A one-dimensional cluster A₃BC with contact forces

The real line holds three bosons A of mass 2, one particle B of mass 5 and one particle C of mass 2. H = Σpᵢ²/2mᵢ + Σgᵢⱼδ(xᵢ − xⱼ) over ten pairs (ħ = 1), where g(AA) = −4, g(AB) = −1, g(AC) = −4 and g(BC) = 1. Is A₃BC stable, and where is the bottom E of its spectrum?

Decimal bounds, including those on the margin of stability, are rounded outwards (lower ones down, upper ones up). Percentages come from the printed bounds.

A pair of reduced mass μ has the cusp exp(−κ|x|), with κ = −μg: κ(AA) = 4 × 1 = 4, κ(AB) = 1 × 10/7 = 10/7, κ(AC) = 4 × 1 = 4 and κ(BC) = −1 × 10/7 = −10/7. So A₂ is bound at −½ × 4 × 4 = −8, AB is bound at −½ × 10/7 × 1 = −5/7 and AC is bound at −½ × 4 × 4 = −8.

Hall–Post: the internal kinetic energy is the sum of the pairs' relative ones with weights (mᵢ + mⱼ)/13, and each weight divides that pair's energy. Dropping the BC repulsion leaves E ≥ −3 × 8/(4/13) − 3 × (5/7)/(7/13) − 3 × 8/(4/13) = −7839/49 ≥ −159.9796.

Barta: E is at least the least Hψ/ψ of any positive ψ. The product ψ of the ten cusps cancels every δ, and decays in each gap at the rate a = Σκ of the pairs spanning it. With vᵢ = −∂ᵢ ln ψ/mᵢ, the ten orderings up to reflection have
ordering | a | v | Hψ/ψ = −Σ½mv² | probability
AAABC | 94/7, 132/7, 114/7, 74/7 | −47/7, −19/7, 9/7, 8/7, 37/7 | −4180/49 | 0.0377
AAACB | 94/7, 132/7, 114/7, 20/7 | −47/7, −19/7, 9/7, 47/7, 4/7 | −100 | 0.1395
AABAC | 94/7, 132/7, 16, 74/7 | −47/7, −19/7, 4/7, 19/7, 37/7 | −620/7 | 0.0384
AABCA | 94/7, 132/7, 16, 94/7 | −47/7, −19/7, 4/7, 9/7, 47/7 | −100 | 0.0302
AACAB | 94/7, 132/7, 94/7, 20/7 | −47/7, −19/7, 19/7, 37/7, 4/7 | −620/7 | 0.1692
AACBA | 94/7, 132/7, 94/7, 94/7 | −47/7, −19/7, 19/7, 0, 47/7 | −5140/49 | 0.0360
ABAAC | 94/7, 94/7, 16, 74/7 | −47/7, 0, −9/7, 19/7, 37/7 | −4020/49 | 0.0539
ABACA | 94/7, 94/7, 16, 94/7 | −47/7, 0, −9/7, 9/7, 47/7 | −4580/49 | 0.0424
ACAAB | 94/7, 16, 94/7, 20/7 | −47/7, −9/7, 9/7, 37/7, 4/7 | −540/7 | 0.1994
BAAAC | 20/7, 94/7, 16, 74/7 | −4/7, −37/7, −9/7, 19/7, 37/7 | −460/7 | 0.2533
The least value, in AACBA, proves E ≥ −5140/49 ≥ −104.8980. The probabilities go as 1/Πa, and averaging with their unrounded values gives E ≤ −82.7630.

The v need not be a gradient. Squaring ∂ᵢ + mᵢvᵢ proves E ≥ −max Σ½mv² whenever the separation speeds of two neighbours, before and after their exchange, add up to at least −2g: 8 for AA, 2 for AB, 8 for AC and −2 for BC. The optimum rounds to this, with v reversed and negated in mirror images.
ordering | v | Σ½mv²
AAABC | −6.87, −2.87, 1.13, 1.55, 4.72 | 84.99535
AAACB | −6.46, −2.46, 1.54, 5.81, 0.64 | 84.9349
AABAC | −6.52, −2.52, 0.55, 2.13, 5.54 | 84.84555
AABCA | −6.42, −2.42, 0.64, 1.33, 5.92 | 84.9121
AACAB | −6.74, −2.74, 1.43, 5.16, 1.15 | 84.91195
AACBA | −6.18, −2.18, 2.61, −0.08, 5.93 | 84.9378
ABAAC | −6.27, −0.37, −1.44, 2.56, 6.06 | 85.00595
ABACA | −6.23, −0.27, −1.33, 1.88, 6.38 | 85.00285
ACAAB | −6.79, −2.65, 1.18, 5.18, 1.22 | 85.0724
BAAAC | −1.27, −5.17, −1.17, 2.83, 6.69 | 84.89505
In AAACB, for instance, AA has 2 × 4 = 8, AC has 4.27 + 3.73 = 8 with AACAB and CB has −5.17 + 3.17 = −2 with AAABC. Hence E ≥ −85.0724.

For an upper bound, let the rate in a gap depend freely on the two groups that it separates: a = 13.1 for A–A₂BC, 4.8 for B–A₃C, 12 for C–A₃B, 18.6 for A₂–ABC, 15 for AB–A₂C, 17.4 for AC–A₂B and 16.3 for BC–A₃.
ordering | probability, rounded to sum to 1 | v | Σ½mv² | contacts Σga
AAABC | 0.0578 | −6.55, −2.75, 1.15, 0.86, 6 | 89.64 | −52.4 − 74.4 − 16.3 + 12 = −131.1
AAACB | 0.1444 | −6.55, −2.75, 1.15, 5.75, 0.96 | 87.15 | −52.4 − 74.4 − 65.2 + 4.8 = −187.2
AABAC | 0.0541 | −6.55, −2.75, 0.24, 2.7, 6 | 93.90 | −52.4 − 18.6 − 17.4 − 48 = −136.4
AABCA | 0.0496 | −6.55, −2.75, 0.24, 2.15, 6.55 | 98.13 | −52.4 − 18.6 + 17.4 − 52.4 = −106
AACAB | 0.1570 | −6.55, −2.75, 1.8, 5.1, 0.96 | 82.02 | −52.4 − 74.4 − 60 − 4.8 = −191.6
AACBA | 0.0575 | −6.55, −2.75, 1.8, 0.38, 6.55 | 96.97 | −52.4 − 74.4 + 15 − 13.1 = −124.9
ABAAC | 0.0671 | −6.55, −0.38, −1.2, 2.7, 6 | 87.99 | −13.1 − 15 − 69.6 − 48 = −145.7
ABACA | 0.0615 | −6.55, −0.38, −1.2, 2.15, 6.55 | 92.23 | −13.1 − 15 − 69.6 − 52.4 = −150.1
ACAAB | 0.1678 | −6.55, −2.15, 1.2, 5.1, 0.96 | 77.28 | −52.4 − 69.6 − 60 − 4.8 = −186.8
BAAAC | 0.1832 | −0.96, −5.1, −1.2, 2.7, 6 | 73.04 | −4.8 − 60 − 69.6 − 48 = −182.4
The unrounded entries give E ≤ −84.1852, and sums of 3, 8 and 24 such functions, with identical particles told apart and then symmetrized, give −84.2612, −84.4185 and −84.4678 (3.6 s).

Against E ≤ −84.4678, relative gaps are 89% for Hall–Post, 24% for Barta and 0.57% for the unrounded v, whose bound is −84.9530 (30 ms). Dropping the BC repulsion lowers that to −88.210. Uncertified, the optimum's multipliers (and the trial state) give probability 0.150 (0.169) to BAAAC, 0.149 (0.161) to ACAAB and 0.148 (0.156) to AACAB, the trial state's three likeliest orderings, while ⟨δ⟩ is 6.76 (6.75) for AA, 3.83 (3.62) for AB, 6.66 (6.66) for AC and 2.67 (2.96) for BC.

The same bound on the fragments gives thresholds of −80 for B + A₃C, at least −39.0051 for C + A₃B, at least −33.7929 for A + A₂BC, −229/7 for AB + A₂C, −32 for BC + A₃, at least −19.0307 for AC + A₂B and at least −16.2690 for A₂ + ABC. So A₃BC is stable, by at least 4.4678 and at most 4.9530, against B + A₃C.